Bounds on the spin states of a ligand-centred triangle of ions of spin 1, 1/2 and 1/2

The cluster has six orbitals and eight electrons, with model parameters in eV:
- ion A: orbitals d₁ and d₂ at ε = −7; U = 6, J = 1
- ions B and C: orbital d₁ at ε = −3; U = 6
- ligand L: orbitals x and y at ε = 0; no interaction
Each atom has Σ εᵢnᵢ + U Σ nᵢ↑nᵢ↓, plus Kanamori's (U − 5J/2)nᵢnⱼ − 2J Sᵢ·Sⱼ + J(c†ᵢ↑c†ᵢ↓cⱼ↓cⱼ↑ + h.c.) for each pair of its orbitals. The hopping −t Σσ (c†ᵢσ cⱼσ + h.c.) has t = 1.5 for A(d₁)–L(x); t = −0.75 for B(d₁)–L(x) and C(d₁)–L(x); t = 1.3 for B(d₁)–L(y); t = −1.3 for C(d₁)–L(y).

E(S) is this finite model's lowest energy with total spin S, measured from −17 eV, the rounded minimum without hopping. Which spin is lowest, and how much of the Hilbert space does a proof need?

Bounds are rounded outwards (lower ones down, upper ones up, after a tiny safety margin that can shift even round values). Unless stated otherwise, differences and percentages come from the printed numbers.

Write n(s) for an atom with n electrons and spin s. The atomic multiplets used below are
- A: 1(1/2) at −7; 2(1) at −11; 2(0) at −9; 3(1/2) at −8
- B and C: 0(0) at 0; 1(1/2) at −3; 2(0) at 0
- L: 0 for any filling

Sort the states of spin S into classes by the multiplet on each atom, merging classes that differ by a symmetry of the bond pattern. If a state's parts have lengths xₖ, then ⟨H⟩ ≥ Σ fₖxₖ² − 2Σ τₖₗxₖxₗ, where fₖ is class k's atomic energy and τₖₗ, for l < k, is the norm of the hopping between two classes. So this comparison matrix's lowest eigenvalue bounds E(S) from below. H also conserves the parity of the electron count in each of {A(d₁), B(d₁), C(d₁), L(x), L(y)} and A(d₂), so each parity sector can have its own matrix, and E(S) is at least the least of their bounds. Numerically a lowest state lies in (odd, odd) for S = 0, 1 and 2. There the matrix has 15 classes for S = 0, 16 classes for S = 1 and five classes for S = 2.

class | A B C L | f | τ to earlier rows, S = 0 | τ to earlier rows, S = 1 | τ to earlier rows, S = 2 | x² at the bound, S = 1 | true weight
1 | 2(1) 1(1/2) 1(1/2) 4(0) | 0 | – | – | – | 0.274 | 0.562
2 | 2(0) 1(1/2) 1(1/2) 4(0) | 2 | – | – | no such state | 0.028 | <10⁻⁵
3 | 2(1) 2(0) 1(1/2) 3(1/2) | 3 | 2.12 to 1 | 2.12 to 1 | 2.12 to 1 | 0.271 | 0.236
4 | 3(1/2) 1(1/2) 1(1/2) 3(1/2) | 3 | 1.50 to 1, 1.50 to 2 | 1.50 to 1, 1.50 to 2 | 1.50 to 1 | 0.149 | 0.108
5 | 2(0) 2(0) 1(1/2) 3(1/2) | 5 | 2.12 to 2 | 2.12 to 2 | no such state | 0.020 | 0.0001
6 | 2(1) 2(0) 0(0) 4(0) | 6 | no such state | 2.12 to 3 | no such state | 0.019 | 0.008
7 | 2(1) 2(0) 2(0) 2(0) | 6 | no such state | 2.60 to 3 | no such state | 0.032 | 0.027
8 | 2(1) 2(0) 2(0) 2(1) | 6 | 2.12 to 3 | 2.12 to 3 | 2.12 to 3 | 0.023 | <10⁻⁵
9 | 3(1/2) 1(1/2) 0(0) 4(0) | 6 | 2.37 to 4 | 2.37 to 4 | no such state | 0.013 | 0.004
10 | 3(1/2) 2(0) 1(1/2) 2(0) | 6 | 1.84 to 3, 2.46 to 4, 1.06 to 5 | 1.84 to 3, 2.46 to 4, 1.06 to 5 | no such state | 0.071 | 0.015
11 | 3(1/2) 2(0) 1(1/2) 2(1) | 6 | 0.750 to 3, 1.68 to 4, 1.30 to 5 | 1.50 to 3, 1.84 to 4, 1.30 to 5 | 1.50 to 3, 1.84 to 4 | 0.054 | 0.031
12 | 1(1/2) 2(0) 1(1/2) 4(0) | 7 | 1.84 to 3, 1.06 to 5 | 1.84 to 3, 1.06 to 5 | no such state | 0.014 | 0.0007
13 | 2(0) 2(0) 0(0) 4(0) | 8 | 2.12 to 5 | no such state | no such state | – | –
14 | 2(0) 2(0) 2(0) 2(0) | 8 | 2.60 to 5 | no such state | no such state | – | –
15 | 2(0) 2(0) 2(0) 2(1) | 8 | no such state | 2.12 to 5 | no such state | 0.002 | <10⁻⁵
16 | 3(1/2) 2(0) 0(0) 3(1/2) | 9 | 1.50 to 9, 1.50 to 10, 1.84 to 11, 1.50 to 13 | 1.50 to 6, 1.50 to 9, 1.50 to 10, 1.84 to 11 | no such state | 0.010 | 0.003
17 | 3(1/2) 2(0) 2(0) 1(1/2) | 9 | 1.84 to 8, 1.99 to 10, 2.25 to 11, 1.50 to 14 | 1.50 to 7, 1.50 to 8, 1.99 to 10, 2.25 to 11, 1.06 to 15 | no such state | 0.017 | 0.005
18 | 1(1/2) 2(0) 2(0) 3(1/2) | 10 | 1.84 to 8, 1.84 to 12, 1.50 to 14 | 1.50 to 7, 1.50 to 8, 1.84 to 12, 1.06 to 15 | no such state | 0.003 | 0.00004

With their entries unrounded, the matrices' lowest eigenvalues are at least −2.700, −3.219 and −1.803. Next, keep all states below a cut in f. Alone they give an upper bound. Keeping their coupling to the rest, whose own block is replaced by floors from its comparison matrix, gives a lower bound. For S = 1 the cuts keep 2, 4, 33, 90 and 105 of 105 states. The last row is a verified diagonalization, and the others took 0.3 s in all.

method | E(0) | E(1) | E(2)
classes by charge alone | ≥ −3.107 | ≥ −3.094 | ≥ −1.825
classes by multiplet | ≥ −3.188 | ≥ −3.570 | ≥ −1.825
classes by multiplet and parity | ≥ −2.700 | ≥ −3.219 | ≥ −1.803
cut at 1 eV | [−2.700, 0.001] | [−3.219, 0.001] | [−1.803, 0.001]
cut at 3 eV | [−2.700, 0.001] | [−3.219, 0.001] | [−1.803, 0.001]
cut at 6 eV | [−2.561, −1.500] | [−2.416, −1.500] | [−1.745, −1.500]
cut at 10 eV | [−1.976, −1.962] | [−1.990, −1.989] | [−1.745, −1.744]
cut at 16 eV | [−1.976, −1.975] | [−1.990, −1.989] | [−1.745, −1.744]
all states | [−1.9757, −1.9756] | [−1.9900, −1.9899] | [−1.7445, −1.7444]

For S = 1 the multiplet bound in the sector shown misses the last row's upper end by 1.2291 eV, or 62% of |E(1)|, which measures the gain from hopping. Making the true state's couplings between classes all negative accounts for <0.1% of the unrounded slack; that part is interference around loops of classes. Finer classes needn't help: for S = 0 and 1, splitting the charge classes by multiplet lowers the bound. The ground state is a triplet, and the singlet is 14.2 to 14.4 meV higher. Given its upper bound, the rows down to the cut at 10 eV already exclude the other spins shown.

With every hopping scaled, the bound by multiplet and parity and a numerical eigenvector give these brackets.

factor | E(0) | E(1) | E(2) | width/|E(1)|
0.25 | [−0.1440, −0.1391] | [−0.1491, −0.1391] | [−0.13823, −0.13757] | 7.2%
0.5 | [−0.614, −0.539] | [−0.692, −0.540] | [−0.5261, −0.5181] | 28%
1.5 | [−5.848, −4.050] | [−6.592, −4.051] | [−3.418, −3.276] | 63%
2 | [−9.743, −7.299] | [−10.175, −6.443] | [−5.175, −4.939] | 58%